13 repelling beads joined by 22 springs

Classical beads a to m move in three dimensions. Each of the springs ab, ai, bc, be, bg, cd, cl, cm, de, dl, dm, ef, ek, fg, fj, fm, gh, gl, hi, ij, ik, lm has the energy r²/2, and each of the 78 pairs of beads adds 1/r, r being their distance. Springs can cross. Enclose the lowest energy E₀.

Bounds are rounded outwards (lower ones down, upper ones up), the best c down, and energies in other dimensions up. Unless stated otherwise, gaps come from the printed bounds.

For any w > 0, 1/r ≥ m(w) − wr²/2 with m = (3/2)w^(1/3), and equality at w = 1/r³. Giving each pair a weight w leaves Σ m(w) plus a quadratic form in the positions, with the matrix Ω = L − L(w), where L is the springs' graph Laplacian and L(w) that of the weights. So Ω ⪰ 0 proves E₀ ≥ Σ m(w).

Equal weights. The degrees are 2, 4, 4, 4, 4, 4, 4, 2, 4, 2, 2, 4, 4, and det(λ − L) = λ(λ³ − 9λ² + 22λ − 13)(λ³ − 11λ² + 36λ − 33)²(λ³ − 13λ² + 50λ − 53). Its lowest nonzero root, 0.8716, must cover the eigenvalue 13w of L(w), so w = 0.06704 (rounded down) and E₀ ≥ 47.52.

Paths. There are 22, 36, 20 pairs at graph distances D = 1, 2, 3. Try w = c/D³. By Cauchy–Schwarz a pair's r² is at most D times the sum of r² along a shortest path, so it loads each spring there by c/D², shared equally among such paths. The loads, divided by c, are
ab ek fj gh: 1 + 4/4 + 5/9 = 2.5556
bc de fm gl: 1 + 4/4 + 4/9 = 2.4444
be bg ef fg: 1 + 4/4 + (7/3)/9 = 2.2593
ai hi ij ik: 1 + 4/4 + (5/3)/9 = 2.1852
cm dl: 1 + 2/4 + 2/9 = 1.7222
cd cl dm lm: 1 + 1/4 + 1/9 = 1.3611
Loads up to 1 keep Ω ⪰ 0, so c ≈ 0.3913. The unrounded c gives m ≈ 1.0971, 0.5486, 0.3657 and E₀ ≥ 51.19. Testing Ω directly allows c = 0.5085, for 55.87.

Free weights. E is convex in the Gram matrix of the beads, so its minimum in 12 dimensions is easy to find, and its unrounded distances give the best w, here rounded down.
pairs | D | r | w | m | r in 3D
ab ek fj gh | 1 | 1.478 | 0.309 | 1.0141 | 1.47
ai hi ij ik | 1 | 1.388 | 0.373 | 1.0798 | 1.39
bc de fm gl | 1 | 1.493 | 0.3 | 1.0041 | 1.48
be bg ef fg | 1 | 1.364 | 0.393 | 1.0987 | 1.36
cd cl dm lm | 1 | 1.037 | 0.895 | 1.4455 | 0.96
cm dl | 1 | 1.203 | 0.574 | 1.2466 | 1.36
ac dk hl jm | 2 | 2.955 | 0.0387 | 0.5074 | 2.96
ae ag bh bk ej fh fk gj | 2 | 2.191 | 0.095 | 0.6844 | 2.17
ah ak hj jk | 2 | 1.936 | 0.137 | 0.7733 | 1.86
aj hk | 2 | 2.501 | 0.0638 | 0.5994 | 2.64
bd bl ce cg df em fl gm | 2 | 1.890 | 0.148 | 0.7934 | 1.87
bf eg | 2 | 1.852 | 0.157 | 0.8092 | 1.93
bi ei fi gi | 2 | 2.108 | 0.106 | 0.7099 | 2.11
bm cf dg el | 2 | 2.111 | 0.106 | 0.7099 | 2.20
ad al ch ck dj hm jl km | 3 | 3.272 | 0.0285 | 0.4582 | 3.25
af bj eh gk | 3 | 2.611 | 0.0562 | 0.5746 | 2.69
am cj dh kl | 3 | 3.427 | 0.0248 | 0.4374 | 3.51
ci di il im | 3 | 3.405 | 0.0253 | 0.4404 | 3.41
Ω has the diagonal 0.614, 1.694, 0.788, 0.788, 1.694, 1.694, 1.694, 0.614, 1.983, 0.614, 0.614, 0.788, 0.788, and exact elimination finds only the positive pivots 0.614, 0.916, 0.315, 0.750, 0.792, 1.33, 1.07, 0.140, 0.04, 0.007, 0.002, 0.009. So E₀ ≥ 59.97. Weights of 14 digits (0.02 s) give 60.016, and with the best of 150 descents in 3D,
60.016 ≤ E₀ ≤ 60.116.

Relative to the upper bound, the gap is 21% with equal weights, 15% with paths, 7.1% with the best c and 0.17% with free weights. The relaxed optimum spans 4 dimensions (numerically), with Σx² = 19.9, 5.57, 5.57, 1.12 along its principal axes. The trial has Σx² = 20.0, 6.26, 6.26. Of the gap, from unrounded values, 7.0% is the quadratic form Ω, and the tangents lose 93.0%, led by the rows of cm (38.6%), cd (34.5%) and bm (4.5%). The best energies found in 1D (80.106) and in 2D (63.756) obey the same bound.